The equation of state of the Kondo lattice model on the strained honeycomb lattice

Spin-½ electrons move on an infinite two-dimensional lattice with sites A and B in each cell. Each site i also has a localized spin ½, labelled i′. Each cell's bonds, with the far end's cell offset in brackets, are of two types:
  α (zigzag chains): B–A(1,0), B–A(0,1), with t = 1
  β (between chains): A–B, with t = 2
Each site has three bonds.

  H = −Σ_bonds t T_ij + Σ_sites J_K S_i·S_i′,

with T_ij = Σ_σ (c†_iσ c_jσ + h.c.), n_i = n_i↑ + n_i↓ and S_i the spin at i. Here J_K = −2. Let e(n) be the ground-state energy per site at n electrons per site. What do bounds on it prove about the chemical potential, the charge gap at n = 1 and phase separation?

Bounds are rounded outwards (lower ones down, upper ones up), and the lines' intercepts down; a tiny safety margin can shift even round values. Percentages come from the printed numbers.

Lower bounds come from Anderson's argument. In a symmetry-averaged state equivalent terms have equal means, so one cell of H − μ Σ n_i has the same mean as any cluster operator h with the same total coefficient for each type of term. That mean is at least the lowest level of h over all particle numbers. All sites are equivalent. The coefficients are optimized on the sites A00 B00 A01, and then on A00 B00 A01 B01 A10, there with T_ij and S_i·S_j allowed on further pairs, in 16 s a point. Sites are named by position, so B10 is site B of cell (1,0). Upper bounds are from mean-field states or strips in matrix-product states of bond dimension up to 64. The gap between the two is given relative to the energy that the upper bound gains over uncorrelated sites, filled at random so as to minimize just the on-site terms.

At n = 1, with sites numbered from 1 as listed, the coefficients on three sites round to
  h = −2 T_23 − 2 T_12 − 4 S_2·S_2′.
With 0, 1, 2, … electrons the lowest levels are about 0.00, −3.37, −5.851, −5.851, −5.851, −3.37, 0.00. The proved minimum gives e ≥ −5.8512/2 ≥ −2.926.

The table's other lower bounds, including all those on 5 sites, come from separate certificates that are not shown. Unless stated otherwise, what follows uses the better lower bound in each row. Each certificate holds at every density, as a line of slope μ below e(n).
n | lower bound, 3 sites | lower bound, 5 sites | upper bound | uncorrelated sites | gap | the better bound's line
1/4 | −1.126 | −1.090 | −0.914 | −0.125 | 22% | −0.146 − 3.779n
1/2 | −2.116 | −1.887 | −1.587 | −0.250 | 22% | −0.832 − 2.11n
3/4 | −2.822 | −2.319 | −2.054 | −0.375 | 16% | −1.301 − 1.358n
1 | −2.926 | −2.557 | −2.336 | −0.500 | 12% | −2.557
5/4 | −2.822 | −2.319 | −2.054 | −0.375 | 16% | −4.017 + 1.358n
Exactly, e(0) = 0 and e(2) = 0.

Since e is convex, its slopes on either side of n lie between those of any chords to a lower and a higher density. The best chords give:
  n = 1/4: μ ≥ (−1.090 − 0)/0.25 ≥ −4.36 and μ ≤ (−1.587 + 1.090)/0.25 ≤ −1.98
  n = 1/2: μ ≥ (−1.887 − 0)/0.5 ≥ −3.78 and μ ≤ (−2.336 + 1.887)/0.5 ≤ −0.89
  n = 3/4: μ ≥ (−2.319 + 0.914)/0.5 ≥ −2.81 and μ ≤ (−2.336 + 2.319)/0.25 ≤ −0.06
  n = 1: μ ≥ (−2.557 + 1.587)/0.5 ≥ −1.94 and μ ≤ (−2.054 + 2.557)/0.25 ≤ 2.02
  n = 5/4: μ ≥ (−2.319 + 2.336)/0.25 ≥ 0.06 and μ ≤ (0 + 2.319)/0.75 ≤ 3.10
The charge gap at n = 1, the jump of the slope, is at most 2.02 + 1.94 = 3.96. Chords cannot show that it is positive.

If two densities coexist, e is linear between them. That rules out these pairs, and any that enclose them:
  0 and 3/4: mixed with weights 2/3 and 1/3, they have energy at least −0.773, but e(1/4) ≤ −0.914;
  1/4 and 1: mixed with weights 2/3 and 1/3, they have energy at least −1.579, but e(1/2) ≤ −1.587;
  3/4 and 5/4: mixed with weights 1/2 and 1/2, they have energy at least −2.319, but e(1) ≤ −2.336;
  1 and 2: mixed with weights 3/4 and 1/4, they have energy at least −1.918, but e(5/4) ≤ −2.054.

At a given μ the density minimizes e − μn. A line a + sn and a trial value Φ of e − μn then require a + (s − μ)n ≤ Φ.
  At μ = −3 the state with n = 1/4 reaches −0.164, so n ≥ (−0.164 + 0.146)/(−3.779 + 3) ≥ 0.02 and n ≤ (−0.164 + 1.301)/(−1.358 + 3) ≤ 0.70.
  At μ = −1.5 the state with n = 3/4 reaches −0.929, so n ≥ (−0.929 + 0.146)/(−3.779 + 1.5) ≥ 0.34 and n ≤ (−0.929 + 4.017)/(1.358 + 1.5) ≤ 1.09.
  At μ = −0.5 the state with n = 1 reaches −1.836, so n ≥ (−1.836 + 0.832)/(−2.11 + 0.5) ≥ 0.62 and n ≤ (−1.836 + 4.017)/(1.358 + 0.5) ≤ 1.18.
  At μ = 0.5 the state with n = 1 reaches −2.836, so n ≥ (−2.836 + 1.301)/(−1.358 − 0.5) ≥ 0.82 and n ≤ (−2.836 + 4.017)/(1.358 − 0.5) ≤ 1.38.